Exact dimer ground states of a spin-½ chain with two dimers per cell

Each cell n ∈ ℤ has spins aₙ, bₙ, cₙ and dₙ of length ½ (ħ = 1), in that order. With Tₙ = aₙ + bₙ and Uₙ = cₙ + dₙ,

H = D + λV, D = Σₙ [0.5 Tₙ² + 0.5 Uₙ²], V = Σₙ [cₙ·Tₙ + 2 dₙ·Uₙ₊₁ + aₙ₊₁·Uₙ + 2 cₙ₊₁·Uₙ].

Singlets on these dimers have energy 0. Bracket the range −λ₋ ≤ λ ≤ λ₊ in which no state is lower.

Bounds are rounded outwards (lower ones down, upper ones up). Percentages come from the printed bounds.

If C is a spin, or a sum of spins, outside a dimer of total spin T, and has length at most ℓ, then −r T²/2 ≤ C·T ≤ ℓ T²/2, with r = 1 for ℓ = ½ and ℓ + 1 otherwise, the triplet being the worst case. H ≥ 0 as long as each dimer's term in D pays for its terms in λV.

For λ > 0, the terms of V, grouped by dimer, obey cₙ·Tₙ ≥ −Tₙ²/2 and (dₙ₋₁ + aₙ₊₁ + cₙ₊₁)·Uₙ + (dₙ₋₁ + cₙ₊₁)·Uₙ ≥ −(5/2 + 2) Uₙ²/2, so λ₊ ≥ 2/9. H is also the sum of the translates of

0.5 T₂² + 0.25 U₁² + 0.25 U₂² + λ[c₂·T₂ + 2 d₁·U₂ + a₂·U₁ + 2 c₂·U₁],

which on c₁…d₂ first turns negative at |λ| = 0.2436 for total spin 0, 0.2434 for 1 and 0.6089 for 2 (and no sooner for any other), so λ₊ ≥ 0.243.

Any state with ⟨λV⟩ < 0 wins once |λ| > ⟨D⟩/|⟨V⟩|. Trial states that gained little or nothing are left out. As a product state that repeats every cell, couple a₁ with b₁ to a singlet, so that ⟨a₁·b₁⟩ = −3/4; likewise d₁ with c₂. Per cell this has ⟨D⟩ = 3/4 and ⟨V⟩ = −3, so λ₊ ≤ 1/4. Matrix-product states of bond dimension χ give λ₊ ≤ 0.7711/3.1392 ≤ 0.2457 (χ = 8). The shares printed above for c₁…d₂ are rounded, so its optimized bound below is higher. Sharing each term among its copies in a cluster, equally or optimally, gives these lower bounds on λ₊:

best cluster tried of each length | equal shares | optimized | short of 0.2457 by | time
c₁…d₂ | 0.2433 | 0.2434 | 0.94% | 0.03 s
b₁…d₂ | 0.2433 | 0.2434 | 0.94% | 0.03 s
c₁…b₃ | 0.2441 | 0.2441 | 0.65% | 0.06 s
c₁…c₃ | 0.226 | 0.2450 | 0.28% | 0.1 s
c₁…d₃ | 0.2365 | 0.2450 | 0.28% | 0.2 s
b₁…d₃ | 0.2365 | 0.2450 | 0.28% | 0.8 s
c₁…b₄ | 0.2373 | 0.2451 | 0.24% | 5 s

So 0.2451 ≤ λ₊ ≤ 0.2457. The lower bound comes from the row c₁…b₄, and the upper from the state with χ = 8, by separate certificates that are not printed.

For λ < 0, the terms of −V, grouped by dimer, obey −cₙ·Tₙ ≥ −(1/2) Tₙ²/2 and −(dₙ₋₁ + aₙ₊₁ + cₙ₊₁)·Uₙ − (dₙ₋₁ + cₙ₊₁)·Uₙ ≥ −(3/2 + 1) Uₙ²/2, so λ₋ ≥ 2/5. H is also the sum of the translates of

0.5 T₂² + 0.25 U₁² + 0.25 U₂² + λ[c₂·T₂ + 2 d₁·U₂ + a₂·U₁ + 2 c₂·U₁],

which on c₁…d₂ first turns negative at |λ| = 0.4623 for total spin 1, 0.4634 for 2 and 0.6667 for 3 (and no sooner for any other), so λ₋ ≥ 0.462.

As a product state that repeats every cell, couple a₁ with b₁ to a singlet, so that ⟨a₁·b₁⟩ = −3/4; point c₁, d₁ up. Per cell this has ⟨D⟩ = 1 and ⟨V⟩ = 2, so λ₋ ≤ 1/2. Matrix-product states give λ₋ ≤ 1.0678/2.2842 ≤ 0.4675 (χ = 4) and 1.0481/2.2479 ≤ 0.4663 (χ = 8). The shares printed above for c₁…d₂ are rounded, so its optimized bound below is higher. Clusters give these lower bounds on λ₋:

best cluster tried of each length | equal shares | optimized | short of 0.4663 by | time
c₁…d₂ | 0.4622 | 0.4634 | 0.62% | 0.03 s
b₁…d₂ | 0.4622 | 0.4634 | 0.62% | 0.04 s
c₁…b₃ | 0.4642 | 0.4643 | 0.43% | 0.05 s
c₁…c₃ | 0.403 | 0.4643 | 0.43% | 0.09 s
c₁…d₃ | 0.4309 | 0.4655 | 0.17% | 0.2 s
b₁…d₃ | 0.4309 | 0.4655 | 0.17% | 0.8 s
c₁…b₄ | 0.437 | 0.4655 | 0.17% | 5 s

So 0.4655 ≤ λ₋ ≤ 0.4663. The lower bound comes from the row c₁…d₃, and the upper from the state with χ = 8, by separate certificates that are not printed.